SU(4) electrons at fillings 1/2, 9/10 and 3/2 of bilayer graphene's N = 2 Landau level, near a weaker dielectric

Electrons with four degenerate flavours on the infinite plane are confined to bilayer graphene's N = 2 Landau level, with ν particles per flux quantum. Lengths are in magnetic lengths ℓ, and energies in e²/ℓ. A half-space with 0.25 times the host's permittivity begins at distance 0.4, which gives each unit charge an image 0.6. The pair potential is v(r) = 1/r + 0.6/√(r² + 0.64), with transform v̂(k) = 2π(1 + 0.6 exp(−0.8k))/k. The level's form factor is F = 1 − (1/2)x + (1/16)x², with x = k². We bound ε, the least interaction energy per particle less the uniform mean field, over all flavour states, in this projected model.

Bounds are rounded outwards: lower ones and their terms down, and upper ones (the trial states' energies) up. Gaps and percentages come from the printed numbers.

The guiding centres Rⱼ have a structure factor s = ⟨|Σⱼ exp(ik·Rⱼ)|²⟩/N ≥ 0, averaged over angles and without the mean density's peak. Write x = k² and [f] = ∫s f exp(−x/2) dx. A particle has on average aₘ = 2ν − 2(−1)ᵐ + [Lₘ] ≥ 0 partners of relative angular momentum m, with Laguerre's Lₘ(x). Swapping a pair's flavours gives −(−1)ᵐ, so the SU(4) generators' structure factor, also nonnegative, has moments [Lₘ]′ = 15/2 − (5/4)aₘ for even m and −15/2 + (3/4)aₘ for odd m. With U = (1 − (1/2)x + (1/16)x²)² v̂/(4π), ε = ε₀ + [U]/2, where ε₀ = −½∫U exp(−x/2) dx = −0.527393, rounded down. Since s ≥ 0, any W ≤ U has [W] ≤ [U], and any Y ≥ 0 has [Y] ≥ 0. A certificate is a W whose moment the constraints bound from below. Interval arithmetic proves each inequality for all x > 0.

ν = 1/2.
W = −0.00000125L₀ + 0.001242L₁ + 0.004594L₂ + 0.004537L₄ + 0.002349L₆ + 0.001151L₇ = 0.01387175 − 0.050729x + 0.091222x²/2 − 0.105413x³/6 + 0.080057x⁴/24 − 0.038265x⁵/120 + 0.010406x⁶/720 − 0.001151x⁷/5040 ≤ U
Y = 0.000001L₀ ≥ 0

x | 0.5 | 1 | 2.1 | 3.3 | 5.3 | 6.3 | 10 | 15
U | 0.5557 | 0.2009 | 0.0209 | 0.0003 | 0.0027 | 0.0235 | 0.8387 | 7.583
W | −0.0021 | −0.0058 | −0.0012 | 0.0003 | 0.0026 | 0.0153 | 0.1375 | 2.552
Y | 1×10⁻⁶ | 1×10⁻⁶ | 1×10⁻⁶ | 1×10⁻⁶ | 1×10⁻⁶ | 1×10⁻⁶ | 1×10⁻⁶ | 1×10⁻⁶

So [W] − [Y]′ = 0.018164 − 0.0277435ν + 0.001242a₁ + 0.004594a₂ + 0.004537a₄ + 0.002349a₆ + 0.001151a₇, and ε ≥ −0.5274 + 0.0021 = −0.5253.

ν = 9/10. No short certificate was found that gains much.

ν = 3/2. No short certificate was found that gains much.

Upper bounds come from Hartree–Fock states with full flavours and one partly filled. Uniform occupation f of a flavour gives its particles fε₀.

State | ν = 1/2 | ν = 9/10 | ν = 3/2
uniform occupation | −0.263 | −0.4746 | −0.4394
stripes | −0.449 (period 4.4) | −0.5005 (period 6.8) | −0.5012 (period 4.4)
triangular Wigner crystal | −0.462 | −0.5068 (of holes) | −0.5056
triangular crystal of 2-particle bubbles | −0.457 | −0.4866 (of holes) | −0.5040
triangular crystal of 3-particle bubbles | −0.442 | – | −0.4989
triangular crystal of 4-particle bubbles | −0.420 | – | −0.4916

Optimized lower bounds follow, first from the pair constraints up to a given m, and last with one group of them left out.

Constraints | ν = 1/2 | ν = 9/10 | ν = 3/2 | Time
s ≥ 0 alone | −0.528 | −0.5274 | −0.5274 | –
m ≤ 1 | −0.528 | −0.5274 | −0.5274 | 0.04 s
m ≤ 3 | −0.528 | −0.5274 | −0.5274 | 0.05 s
m ≤ 5 | −0.528 | −0.5274 | −0.5274 | 0.06 s
m ≤ 7 | −0.526 | −0.5274 | −0.5274 | 0.1 s
m ≤ 11 | −0.526 | −0.5273 | −0.5274 | 0.1 s
m ≤ 15 | −0.526 | −0.5273 | −0.5274 | 0.2 s
m ≤ 19 | −0.526 | −0.5273 | −0.5274 | 0.2 s
m ≤ 18 without aₘ ≥ 0 | −0.528 | −0.5274 | −0.5274 | –
m ≤ 19 without the flavour channel | −0.526 | −0.5273 | −0.5274 | –

With gaps relative to the best trial energy:
At ν = 1/2, −0.5253 ≤ ε ≤ −0.462 (14%); at maximal polarization, the pair constraints of the one partly filled flavour give no better bound.
At ν = 9/10, −0.5273 ≤ ε ≤ −0.5068 (4.0%); at maximal polarization, the pair constraints of the one partly filled flavour give ε ≥ −0.5079.
At ν = 3/2, −0.5274 ≤ ε ≤ −0.5056 (4.3%); at maximal polarization, the pair constraints of the one partly filled flavour give ε ≥ −0.5267.

The first amplitudes at the relaxations' optima are uncertified, and 0 means under 0.0005. They're left out for ν = 9/10 and ν = 3/2.

m | 0 | 1 | 2 | 3 | 4 | 5 | 6 | 7
pseudopotential Vₘ | 0.888 | 0.700 | 0.581 | 0.472 | 0.426 | 0.370 | 0.335 | 0.308
ν = 1/2: aₘ with pair constraints | 0.08 | 0 | 0 | 4.75 | 0 | 1.51 | 0 | 0
in the best trial state | 0 | 1.18 | 0 | 2.57 | 0 | 1.99 | 0 | 1.50